The Hartree–Fock weight in selenophene, from energy moments

Selenophene, C₄H₄Se, is the planar ring Se–CH–CH–CH–CH, numbered 1 to 5 in that order. The ring atoms lie on a circle in the yz plane, with z pointing from its centre to Se1 and numbers increasing from +z towards +y, and outside bonds are radial. Its bonds, and their symmetric copies, are Se1–C2 = 1.86, C2–C3 = 1.38, C3–C4 = 1.43 and C–H = 1.09 Å. Ĥ is the Coulomb Hamiltonian of 6 π electrons (56 more are frozen) in 5 orbitals: π₁² π₂² π₃² of Hartree–Fock (RHF) in cc-pVDZ, and the 2 virtual π combinations closest to the STO-3G space. Its rounded integrals define a finite-basis problem, not the continuum one. Energies are in mEh, with totals counted from E(RHF) = −2553.578 Eh. The Fock levels are π₁ −499 (24% on Se1), π₂ −327 (36% each on C2 and C5), π₃ −324 (64% on Se1), π₄ 205 (32% each on C2 and C5) and π₅ 359 (36% each on C3 and C4). Percentages are uncertified weights of orbitals on atoms and, below, of vectors in excitations i → a of the RHF determinant (only the largest are listed).

ψ is the lowest of 28 ¹A₁ states (in C₂v), with energy E₀. Bound w = |⟨Φ|ψ⟩|², for the RHF determinant Φ, from its Lanczos coefficients a_k (diagonal) and b_k, which encode its energy moments, and a sharp floor under the second level. Bounds are rounded outwards. Widths are taken from the printed bounds; other table entries, intermediate steps and diagnostics use unrounded values.

As exceptions, (V/D)², the share of the variance and the share of the slack come from the printed numbers.

The second ¹A₁ level (61% π₃ → π₄), rounded down, is β = 239. A verified Cholesky factorization of Ĥ − β plus a rank-one term proves that only ψ lies below it (this step needs the whole matrix, and is not timed below). So w is Φ's whole weight below 239. These are the heaviest excitations in ψ, each with the norm V and mean energy D of its part of ĤΦ, and the first-order weight (V/D)² (all uncertified):
excitation | coupling V | energy D | (V/D)² | weight in ψ
π₂² → π₄² | 84 | 580 | 0.021 | 0.023
π₁ π₂ → π₄ π₅ | 92 | 1034 | 0.0079 | 0.017
π₂ π₃ → π₄ π₅ | 68 | 813 | 0.0070 | 0.0096
π₁ π₃ → π₅² | 46 | 1197 | 0.0015 | 0.0034
π₂² → π₅² | 66 | 933 | 0.0050 | 0.0032

Their V² make up 76% of the variance, b₁² = 187.63². With a₁ = 0, Cantelli's inequality gives w ≥ 239²/(239² + 187.63²) ≈ 0.618. Next, a₂ = 777.61, so the Ritz values are 388.805 ∓ √(388.805² + 187.63²) = −42.91 and 820.52. As E₀ is below the first, averaging (Ĥ − 820.52)² in Φ gives w ≤ (187.63² + 820.52²)/863.43² ≈ 0.951 (Gauss). For the other side, the pivots of the Lanczos matrix minus β start from d₁ = −239, with d₂ = 777.61 − 239 + 187.63²/239 = 685.9. Closing the chain with a* = β + b₂²/d₂ = 239 + 294.87²/685.9 = 365.8 makes β an eigenvalue, with the levels −56.1, 239 and 960.5 (Gauss–Radau) and the lowest eigenvector (1, −0.2990, 0.2090). No spectrum with these moments has less weight below β (Chebyshev–Markov–Stieltjes), so w ≥ 1/(1 + 0.2990² + 0.2090²) ≈ 0.882.

Repeating this for 7 steps (0.6 ms to find a_k and b_k), the lowest levels also enclose E₀ (Lehmann, Ritz). The last column uses the uncertified w = 0.93431:
k | a_k | b_k | d_k | a* | E₀ ≥ | E₀ ≤ | w ≥ | w ≤ | width/(1 − w)
1 | 0 | 188 | −239 | 92 | −147.3 | 0 | 0.618 | 1 | 5.8
2 | 778 | 295 | 686 | 366 | −56.1 | −42.9 | 0.882 | 0.951 | 1.1
3 | 1178 | 453 | 812 | 492 | −48.7 | −46.7 | 0.924 | 0.939 | 0.23
4 | 1325 | 547 | 833 | 598 | −47.69 | −47.31 | 0.9323 | 0.9356 | 0.050
5 | 1412 | 538 | 814 | 594 | −47.506 | −47.433 | 0.93396 | 0.93474 | 0.012
6 | 1014 | 394 | 420 | 609 | −47.483 | −47.468 | 0.93422 | 0.93442 | 0.0030
7 | 1007 | 291 | 398 | 452 | −47.4781 | −47.4762 | 0.934288 | 0.934319 | 0.00047

At k = 3, 69% of the slack is in the lower bound, whose spectrum puts 0.025 at 239. The true second level has 0.00022, and the heaviest excited levels have 0.026 at 549 (43% π₂² → π₄²), 0.011 at 704 (39% π₂ π₃ → π₄ π₅) and 0.0079 at 862 (34% π₁ π₃ → π₄²), uncertified. Lowering β to 96 or 10 would leave w ≥ 0.897 or 0.761. Knowing E₀ = −47.48 would give Eckart's w ≥ 239/286.48 ≈ 0.834, and Gordon's w ≤ 1/(1 + (47.48/187.63)²) ≈ 0.940, and then [0.9255, 0.9354] at k = 2, [0.9330, 0.9346] at k = 3 and [0.93408, 0.93438] at k = 4.